Energy bounds for the spin-½ XX chain with random bonds

An infinite chain has spins Sₙ of length ½ (ħ = 1). A bond of type A adds SˣₙSˣₙ₊₁ + SʸₙSʸₙ₊₁ to H, and one of type B adds 0.75 (SˣₙSˣₙ₊₁ + SʸₙSʸₙ₊₁). Each bond is independently A with probability 1/2. Bound the ground-state energy per site, e.

Bounds are rounded outwards (lower ones down, upper ones up). Gaps and percentages come from the printed numbers.

Share each term equally among the windows of three spins that hold it. H is the sum of the windows' operators, so e is at least the mean of their lowest levels.

bonds | frequency | operator | lowest level
AA | 1/4 | 0.5 (Sˣ₁Sˣ₂ + Sʸ₁Sʸ₂) + 0.5 (Sˣ₂Sˣ₃ + Sʸ₂Sʸ₃) | −√2/4 ≈ −0.3536
AB | 1/4 | 0.5 (Sˣ₁Sˣ₂ + Sʸ₁Sʸ₂) + 0.375 (Sˣ₂Sˣ₃ + Sʸ₂Sʸ₃) | −0.3125
BA | 1/4 | 0.375 (Sˣ₁Sˣ₂ + Sʸ₁Sʸ₂) + 0.5 (Sˣ₂Sˣ₃ + Sʸ₂Sʸ₃) | −0.3125
BB | 1/4 | 0.375 (Sˣ₁Sˣ₂ + Sʸ₁Sʸ₂) + 0.375 (Sˣ₂Sˣ₃ + Sʸ₂Sʸ₃) | −3√2/16 ≈ −0.2652

So e ≥ −0.3110.

From above, cut the chain into blocks in symmetrized ground states, so that cut bonds average to zero. For example, open blocks have ground energies −0.500 for A, −0.375 for B, −1.118 for AAA, −1.008 for AAB, −1.068 for ABA, −0.952 for ABB, −0.901 for BAB and −0.839 for BBB. Cuts chosen from left to right, each after seeing the bonds of the longest allowed block and the next bond, give e ≤ −0.218 for blocks of up to 2 spins, −0.245 for 4, −0.257 for 6, −0.263 for 8 and −0.267 for 10.

In the optimized lower bounds below, each window may pass to the next any operator on their common spins, which can beat the shares printed above. A gap is the distance to −0.267, as a fraction of |e| ≈ 0.267.

spins | words | equal shares | gap | optimized | gap | time
3 | 4 | −0.3110 | 16% | −0.3110 | 16% | 0.1 s
4 | 8 | −0.327 | 22% | −0.311 | 16% | 0.7 s
5 | 16 | −0.301 | 13% | −0.293 | 9.7% | 2 s
6 | 32 | −0.307 | 15% | −0.293 | 9.7% | 13 s

Hence −0.293 ≤ e ≤ −0.267. The lower bound comes from the optimized windows of five spins in this table, by a separate certificate that is not printed. As an uncertified estimate, a matrix-product state on a typical sample of 1500 bonds has −0.280 per site, which suggests that roughly 50% of this gap is the upper bound's.